A moment bootstrap for the spinless t–V model on the diamond lattice at n = 3/8

Spinless fermions move on an infinite three-dimensional lattice with sites A and B in each cell. Each cell's bonds, with the far end's cell offset in brackets, are A–B, B–A(1,0,0), B–A(0,1,0), B–A(0,0,1). Each site has four bonds.

  H = Σ_bonds [−t T_ij + V n_i n_j],

with T_ij = c†_i c_j + h.c. and n_i = c†_i c_i. Here t = 1 and V = 1.5. There are n = 3/8 fermions per site, or 3/4 per cell, and e is the ground-state energy per site. Which families of operators raise the lower bound on e most?

Bounds on e are rounded outwards (lower ones down, upper ones up), and a tiny safety margin can shift even round values. Gaps and percentages come from the rounded bounds.

For any operators O_a, the matrix ⟨O_a† O_b⟩ is positive semidefinite. The expectation values (moments) of a ground state averaged over the symmetries of H obey this. So the least energy of all symmetric moments that do, and that have the given density, is a lower bound, which a sum of squares certifies. Sites are named by position, so B100 is site B of cell (1,0,0). The equation of motion
  [c(A111), H] = −[c(B011) + c(B101) + c(B110) + c(B111)] + 1.5 [n(B011) + n(B101) + n(B110) + n(B111)] c(A111)
suggests which O to try.

Positive density matrices on single bonds, kept throughout, give e ≥ −1.5001. At that optimum the amplitudes g = ⟨c†_i c_j⟩ around a site have Σg² = 4 × 0.375² ≈ 0.563, above Pauli's limit ⟨n⟩(1 − ⟨n⟩) = 0.375 × 0.625 ≈ 0.234. Operators are taken from windows: those of radius 0 to 3, counted in bonds, around the sites A000 B000 A001 hold 3, 11, 33 and 68 sites. Taking as O every c_i and c†_i in the largest window gives −0.8355. With windows of radius 0, 1, 2 and 3 this bound is −1.3694, −0.8987, −0.8564 and −0.8355.

Upper bounds come from trial states. Uncorrelated sites, filled at random, have energy 27/64. A Hartree–Fock state with about equal densities on all sites gives e ≤ −0.5101. Separate rods holding 3/4 of the bonds, in matrix-product states of bond dimension 50, give e ≤ −0.4446. A gap is the distance from a lower bound to −0.5101, relative to the energy 27/64 + 0.5101 ≈ 0.9320 gained over the uncorrelated sites.

Each round now tries every remaining family and keeps the best. One-site operators fill the window of radius 3, and the others that of radius 2, which has 42 bonds. Here a pair i, j is a bond; a triple i, j, k is any three connected sites; l is two bonds from i; ñ_i = n_i − ½. Adjoints are included. The 6-site ρ is the density matrix of the sites B000 A001 B001 A010 B010 A011. A ground state also has ⟨[H, O]⟩ = 0, which is tried for number-conserving O of low degree whose equation needs no new moments. Trials above a size limit were skipped. Each entry is the rise of the rounded lower bound, in percent of the distance 0.3254 from −0.8355 to the upper bound, and 0 stands for anything under 0.05.
family | new moments at first | round 1 | round 2 | round 3 | round 4
{n_i, c†_i c_j} | 108 | 0 | 0.6 | 1.4 | kept
c_i c_j | 23 | 0 | 0 | 0 | 0
ñ_i c_j | 139 | 57.8 | kept | kept | kept
ñ_i ñ_j | 23 | 0 | 0 | 0 | 1.7
c_i c_j c_k | 102 | 0 | 0 | 0 | 0
ñ_i c_l | 565 | 0 | not tried | not tried | not tried
6-site ρ | 62 | 7.9 | 1.6 | kept | kept
⟨[H, O]⟩ = 0 | 0 | no equations | 0 | 0.1 | 0.1
Once {n_i, c†_i c_j} is in, the gain from ñ_i ñ_j grows from 0% to 1.7%. Once 6-site ρ is in, the gain from {n_i, c†_i c_j} grows from 0.6% to 1.4%. Most of what 6-site ρ offered in round 1 is also supplied by ñ_i c_j.

In the ladder each row adds to those above it. The last columns are some uncertified means at one optimum. Sums and limits use their unrounded values.
added | moments | largest matrix | seconds for this solve alone | lower bound | gap | T_ij | n_i n_j | Σg² | Pauli's limit
bonds only | 3 | 2 | <0.1 | −1.5001 | 106% | 0.750 | 0.000 | 0.563 | 0.234
c_i | 33 | 68 | <0.1 | −0.8355 | 35% | 0.418 | 0.000 | 0.175 | 0.234
ñ_i c_j | 172 | 152 | 0.8 | −0.6473 | 15% | 0.384 | 0.040 | 0.147 | 0.234
6-site ρ | 223 | 152 | 1 | −0.6420 | 14% | 0.386 | 0.043 | 0.149 | 0.234
{n_i, c†_i c_j} | 322 | 153 | 2 | −0.6376 | 14% | 0.384 | 0.044 | 0.148 | 0.234
ñ_i ñ_j | 400 | 195 | 2 | −0.6321 | 13% | 0.388 | 0.048 | 0.150 | 0.234
all the others at once | 1319 | 350 | 30 | −0.6147 | 11% | 0.385 | 0.052 | 0.149 | 0.234

From the bound −0.6321 after round 4, leaving out c_i costs 0.1273; ñ_i c_j costs 0.0853; {n_i, c†_i c_j} costs 0.0099; ñ_i ñ_j costs 0.0055; 6-site ρ costs 0.0036.

The gap 0.1046 of the best bound splits among the terms of H by the difference of their uncertified means:
term | coefficient per site | mean in the bound | in the best trial state | part of the gap
T_ij | −2 | 0.3854 | 0.4046 | −0.038
n_i n_j | 3 | 0.0521 | 0.0997 | 0.143

Result: −0.6147 ≤ e ≤ −0.5101, a gap of 11%.